Two electrons in a quartic double well, in one dimension

Two electrons (ħ = m = 1) move in the continuum on the whole line, in the potential v(x) = 0.1x⁴ − 0.6x² + 0.1x. They have the softened Coulomb repulsion w(r) = 1/√(r² + 0.25). E is the lowest singlet, and E′ the lowest triplet.

Bounds, including those on orbital energies and Onsager's cost, are rounded outwards (lower ones down, upper ones up). Tabulated gaps come from the printed numbers.

Cutting the line at ±5 with Neumann conditions can only lower E, and v ≥ 47.000 outside. With one or two electrons out there, their repulsion dropped and the rest bounded as below, the energy is at least −0.392 + 47.000 = 46.608 or 2 × 47.000 = 94.000. So a lower bound for |x| < 5 holds on the whole line, up to 46.608.

Inside the cuts, orbitals 1 to 3 have energies of at least −0.392, −0.061, 0.759. Dropping w gives E ≥ −2 × 0.392 = −0.784.

Onsager: w is positive definite, so the two electrons with countercharges 0.8 and 0.6 at −1.5 and 1.25 have energy ≥ 0, self-terms included. In place of their repulsion, v gains 0.8w(|x + 1.5|) + 0.6w(|x − 1.25|), at a cost of ½(2 + 0.8² + 0.6²)w(0) + 0.48w(2.75) ≤ 3.172. The new levels inside the cuts give E ≥ 2 × 0.912 − 3.172 = −1.348, worse than dropping w.

A preliminary trial state gives E ≤ −0.09. Bazley's inequality w ≥ P[P(w + c)⁻¹P]⁻¹P − c holds for any projection P and shift c > 0. If P keeps the orbital products with energy under the cutoff −0.09 + c, all others stay at or above −0.09, and a finite matrix gives the bound. For the orbitals (1,1) alone, ⟨w⟩ ≈ 1.126 would become 1/0.6017 − 0.7 ≈ 0.962 at c = 0.7. The cutoff 0.61 keeps (1,1), (1,2), (1,3) and (2,2), where 1/(w + 0.7) ≈ [[0.602, −0.119, 0.017, −0.077], [−0.119, 0.765, −0.125, 0.126], [0.017, −0.125, 0.665, −0.072], [−0.077, 0.126, −0.072, 0.640]]. From unrounded entries and orbital energies, H becomes [[0.248, 0.245, 0.020, 0.163], [0.245, 0.269, 0.237, −0.224], [0.020, 0.237, 1.230, 0.131], [0.163, −0.224, 0.131, 0.821]], which gives −0.098. The best trial state's main configurations in the first eight orbitals have these uncertified weights.
orbitals | energy | in that matrix's lowest state | in the best trial state
(1,2) | −0.392 − 0.061 = −0.453 | 0.4891 | 0.4975
(1,1) | −2 × 0.392 = −0.784 | 0.3979 | 0.3819
(2,2) | −2 × 0.061 = −0.122 | 0.0919 | 0.0952
(1,3) | −0.392 + 0.759 = 0.367 | 0.0211 | 0.0219
(2,3) | −0.061 + 0.759 = 0.698 | left out | 0.0027
(3,3) | 2 × 0.759 = 1.518 | left out | 0.0007
all others | – | under 0.0005 | 0.0001

Rayleigh–Ritz with walls at ±5 gives upper bounds, and gaps are relative to w's effect, 0.688.
c | cutoff | Neumann states | lower | upper | gap | time
0.7 | 0.61 | 4 | −0.0979 | −0.0888 | 1.3% | 40 ms
3 | 2.91 | 11 | −0.09569 | −0.09518 | 0.074% | 40 ms
10 | 9.91 | 38 | −0.095522 | −0.095483 | 0.0057% | 40 ms
30 | 29.91 | 147 | −0.0955129 | −0.0955089 | 0.00058% | 70 ms
So −0.0955129 ≤ E ≤ −0.0955089. Even without w, the enclosures of the orbital energies would leave a gap of 3.0×10⁻⁶. The trial state has ⟨w⟩ ≈ 0.428 and largest natural occupations 1.443, 0.554, 0.003, under 0.001.

The same method encloses the other state.
state | bound without w (inside the cuts) | main orbitals and weight | lower | upper | minus E
lowest triplet | −0.453 | (1,2), 98% | −0.0626653 | −0.0626586 | [0.0328436, 0.0328543]

Other repulsions give:
w | E | E′ − E
0.1/√(r² + 0.25) | [−0.67434, −0.67432] | [0.26338, 0.26341]
0.25/√(r² + 0.25) | [−0.52944, −0.52943] | [0.17880, 0.17882]
0.5/√(r² + 0.25) | [−0.34454, −0.34453] | [0.09221, 0.09223]
1.5/√(r² + 0.25) | [0.10442, 0.10443] | [0.01509, 0.01511]